Sharing the field among bonds: the XYZ model in a field on a tree of five sites

Each site has a spin ½ with Pauli matrices X, Y, Z, and a string is a product of these. Enclose the lowest eigenvalue E₀ of
  (a) H = −3X₁X₂ − Y₁Y₂ − 3X₂X₃ − Y₂Y₃ − 3X₂X₄ − Y₂Y₄ + Z₂Z₄ − 3X₄X₅ − Y₄Y₅ − 2Z₁ − 8Z₂ − 2Z₃ − 4Z₄ − 8Z₅
  (b) H = −3X₁X₂ + Z₁Z₂ − 3X₂X₃ + Z₂Z₃ + 3X₂X₄ − 2Y₂Y₄ − 3X₄X₅ − Y₄Y₅ + Z₄Z₅ − 3Z₁ − Z₂ − 3Z₃ − 8Z₄ − 8Z₅
  (c) H = −2X₁X₂ + Y₁Y₂ + 2Z₁Z₂ − 2X₂X₃ + Y₂Y₃ + 2Z₂Z₃ − 3X₂X₄ + Z₂Z₄ − 3X₄X₅ + Z₄Z₅ − 2Z₁ − 6Z₂ − 2Z₃ − 4Z₄ − 2Z₅

Bounds are rounded outwards (lower ones down, upper ones up). Percentages come from the rounded numbers as printed.

(a) Giving each term its own lowest eigenvalue, E₀ ≥ −41. On one bond, ZZ = q = ±1 is conserved, so YY = −qXX and the second Z is q times the first. That leaves two anticommuting strings, so xXX + yYY + zZZ with fields −b and −b′ has the lowest level qz − √((x − qy)² + (b + qb′)²), listed below for q = 1 and then −1. Each site's field may be divided among its bonds so as to raise the total. Split H into the left sides of
  −3X₁X₂ − Y₁Y₂ − 2Z₁ − (5/2)Z₂ ≥ min(−√(2² + (9/2)²), −√(4² + (1/2)²)) = −√97/2
  −3X₂X₃ − Y₂Y₃ − 3Z₂ − 2Z₃ ≥ min(−√(2² + 5²), −√(4² + 1²)) = −√29
  −3X₂X₄ − Y₂Y₄ + Z₂Z₄ − (5/2)Z₂ − (7/2)Z₄ ≥ min(1 − √(2² + 6²), −1 − √(4² + 1²)) = 1 − 2√10
  −3X₄X₅ − Y₄Y₅ − (1/2)Z₄ − 8Z₅ ≥ min(−√(2² + (17/2)²), −√(4² + (15/2)²)) = −√305/2
So E₀ ≥ 1 − 2√10 − √29 − √97/2 − √305/2 ≥ −24.3663.

For an upper bound, take these blocks side by side (unnormalized, with Z = 1 on ↑):
  6|↑↑⟩ − 2|↑↓⟩ − 2|↓↑⟩ + |↓↓⟩ on sites 1 and 2, with ⟨Z₁⟩ = ⟨Z₂⟩ = 7/9, ⟨X₂⟩ = −28/45, ⟨Y₂⟩ = 0, ⟨X₁X₂⟩ = 4/9, ⟨Y₁Y₂⟩ = −4/45
  3|↑⟩ − |↓⟩ on site 3, with ⟨X₃⟩ = −3/5, ⟨Y₃⟩ = 0, ⟨Z₃⟩ = 4/5
  7|↑↑⟩ − |↑↓⟩ − 2|↓↑⟩ + |↓↓⟩ on sites 4 and 5, with ⟨X₄⟩ = −6/11, ⟨Y₄⟩ = 0, ⟨Z₄⟩ = 9/11, ⟨Z₅⟩ = 51/55, ⟨X₄X₅⟩ = 18/55, ⟨Y₄Y₅⟩ = −2/11
A term's mean is the product of its parts' means in the blocks. This gives ⟨H⟩ = −3·(4/9) + 4/45 − 3·(−28/45)·(−3/5) − 3·(−28/45)·(−6/11) + (7/9)·(9/11) − 3·(18/55) + 2/11 − 2·(7/9) − 8·(7/9) − 2·(4/5) − 4·(9/11) − 8·(51/55) ≤ −23.6149.

Hence −24.3663 ≤ E₀ ≤ −23.6149, a gap of 3.2% of the trial energy's depth below the spectrum's mean (at 0). Numerically (uncertified) E₀ ≈ −24.0899, so the upper bound has 63% of the slack.

(b) Term by term, E₀ ≥ −41. Split H into the left sides of
  −3X₁X₂ + Z₁Z₂ − 3Z₁ − Z₂ ≥ min(1 − √(3² + 4²), −1 − √(3² + 2²)) = −1 − √13
  −3X₂X₃ + Z₂Z₃ − Z₂ − 3Z₃ ≥ −1 − √13
  3X₂X₄ − 2Y₂Y₄ + Z₂ − 6Z₄ ≥ min(−√(5² + 5²), −√(1² + 7²)) = −5√2
  −3X₄X₅ − Y₄Y₅ + Z₄Z₅ − 2Z₄ − 8Z₅ ≥ min(1 − √(2² + 10²), −1 − √(4² + 6²)) = 1 − 2√26
So E₀ ≥ −1 − 5√2 − 2√13 − 2√26 ≥ −25.4803.

For an upper bound, start from the state with X₁X₂ = Z₃ = Z₄ = Z₅ = 1, Z₁Z₂ = −1. With c = cos θ and s = sin θ, U = exp(iθG/2) has U†PU = cP + i·sPG if P anticommutes with G. Apply U in turn for
  G = Y₁X₂, c₁ = 21/29, s₁ = 20/29
  G = Z₁Y₂X₃, c₂ = 21/29, s₂ = 20/29
  G = X₂Y₄, c₃ = 24/25, s₃ = 7/25
Only products of the fixed strings have nonzero means in the starting state, so ⟨X₁X₂⟩ = c₁ = 21/29, ⟨Z₁Z₂⟩ = −c₂c₃ = −504/725, ⟨X₂X₃⟩ = s₂ = 20/29, ⟨Z₂Z₃⟩ = −s₁c₃ = −96/145, ⟨X₂X₄⟩ = −s₃ = −7/25, ⟨Y₂Y₄⟩ = −s₁c₂s₃ = −588/4205, ⟨X₄X₅⟩ = ⟨Y₄Y₅⟩ = 0, ⟨Z₄Z₅⟩ = ⟨Z₄⟩ = c₃ = 24/25, ⟨Z₁⟩ = s₁ = 20/29, ⟨Z₂⟩ = −s₁c₂c₃ = −2016/4205, ⟨Z₃⟩ = c₂ = 21/29, ⟨Z₅⟩ = 1. This gives ⟨H⟩ = −3·(21/29) − 504/725 − 3·(20/29) − 96/145 + 3·(−7/25) − 2·(−588/4205) + 24/25 − 3·(20/29) + 2016/4205 − 3·(21/29) − 8·(24/25) − 8 ≤ −24.6409.

Hence −25.4803 ≤ E₀ ≤ −24.6409, a gap of 3.4% of the trial energy's depth below the spectrum's mean (at 0). Numerically E₀ ≈ −24.9487, so the lower bound has 63% of the slack.

(c) Term by term, E₀ ≥ −34. Split H into the left sides of
  −2X₁X₂ + Y₁Y₂ + 2Z₁Z₂ − 2Z₁ − 2Z₂ ≥ min(2 − √(3² + 4²), −2 − √(1² + 0²)) = −3
  −2X₂X₃ + Y₂Y₃ + 2Z₂Z₃ − 2Z₂ − 2Z₃ ≥ −3
  −3X₂X₄ + Z₂Z₄ − 2Z₂ − 2Z₄ ≥ min(1 − √(3² + 4²), −1 − √(3² + 0²)) = −4
  −3X₄X₅ + Z₄Z₅ − 2Z₄ − 2Z₅ ≥ −4
So E₀ ≥ −14.

Both values of q tie on every bond, as these fields are tuned to make a product state exact. With ⟨Z⟩ = 1/2 and ⟨X⟩ = √3/2 on every site, ⟨H⟩ = −10·(3/4) + 6·(1/4) − 16·(1/2) = −14. The bounds meet, so E₀ = −14.